Replacing the long-range repulsion in 1,3,5-triazine by a short-range lower bound

The molecule is C₃H₃N₃, with the SMILES c1ncncn1. Its six heavy atoms, numbered in that order, have one π orbital each, and the six bonds are 1–2–3–4–5–6 and 1–6. The Hamiltonian is H = −t Σ hᵢⱼ + Σ εᵢnᵢ + U Σ nᵢ↑nᵢ↓ + Σ Vᵢⱼ(nᵢ − 1)(nⱼ − 1), where hᵢⱼ = Σσ (c†ᵢσ cⱼσ + h.c.) hops along a bond. Here t = 2.4 eV and U = 11.13 eV. The site energy εᵢ is −2 eV on nitrogens 2, 4 and 6, and 0 elsewhere. The geometry is idealized as flat, with bonds of 1.4 Å and regular rings. The last sum has each pair of atoms once. At r Å apart, Vᵢⱼ is the Mataga–Nishimoto form U/(1 + Ur/14.4) rounded to 0.01 eV, which at the shortest distances gives 5.35 eV at 1.40 Å, 3.87 eV at 2.425 Å and 3.52 eV at 2.80 Å.

E₀ is the lowest energy of this finite Pariser–Parr–Pople model with six π electrons. How much of the repulsion can a short-range model keep, while staying below it as an operator?

Bounds are rounded outwards (lower ones down, upper ones up), and the uniform repulsion W is rounded down. Errors come from the printed numbers.

Up to one-body terms the repulsion is ½Σᵢⱼ Vᵢⱼnᵢnⱼ, with Vᵢᵢ = U. Its rows for inequivalent atoms are:
atom 1: 11.13, 5.35, 3.87, 3.52, 3.87, 5.35
atom 2: 5.35, 11.13, 5.35, 3.87, 3.52, 3.87

Put xᵢ = nᵢ − ρᵢ, with ρ = (0.84, 1.16, 0.84, 1.16, 0.84, 1.16) rounded from the symmetry-averaged density of H's numerical ground state, so that Σxᵢ = 0; all eigenvalues below are on such neutral vectors. If V − W is positive semidefinite on them, dropping ½x·(V − W)x can only lower the energy. This is Onsager's argument, and it leaves the repulsion W and a one-body potential. The simpler model's ground state, tried in the full H, also gives an upper bound. A uniform on-site W can be as large as V's least eigenvalue, 4.650 eV, whose charge pattern is (0.41, −0.41, 0.41, −0.41, 0.41, −0.41). With W = 4.65 eV, the dropped term's mean in H's numerical ground state is spread over V's eigenvectors as follows.

eigenvalue v | ⟨x²⟩ along it | ½(v − 4.65)⟨x²⟩
4.650 | 0.6706 | 0.000
5.430 (2 modes together) | 0.9290 | 0.362
9.090 (2 modes together) | 0.4103 | 0.911

A small semidefinite program then chooses a W that is positive semidefinite on neutral vectors and makes that mean nearly least, and V − W ⪰ 0 is checked exactly after rounding. An on-site W tuned in the same way gave about the same mean as the uniform one, and is left out. The table has one entry of each symmetry class where W isn't 0.

atom or pair | V | W up to one bond
1 | 11.13 | 7.26
2 | 11.13 | 7.26
1–2 | 5.35 | 1.83

Each interacting model's energy is certified by Cholesky factorization in every spin sector, in about 0.02 s. The best determinant found gives −16.893 eV, which is 1.335 eV above the last row's upper bound. Errors are measured from that bound, as shares of this correlation energy.

W | largest eigenvalue of V − W | dropped term's mean in H's state | Σ⟨nᵢ↑nᵢ↓⟩ in the simpler model | E₀ ≥ | E₀ ≤ | lower bound's error
none (Hartree) | 9.09 | 5.946 | 1.51 | −25.626 | −16.651 | 554%
uniform on-site | 4.44 | 1.273 | 1.18 | −19.626 | −18.088 | 105%
up to one bond | 1.05 | 0.352 | 1.12 | −18.598 | −18.209 | 28%
all of V | 0.00 | 0.000 | 1.08 | −18.229 | −18.228 | –

Cutting V off in the fluctuations x, while keeping the one-body potential, isn't safe. Taking U alone or U and the bonds' Vᵢⱼ as W leaves least eigenvalues of −6.48 and −7.39 eV in V − W, and gives energies of about −14.035 and −18.567 eV, the first of which is above E₀.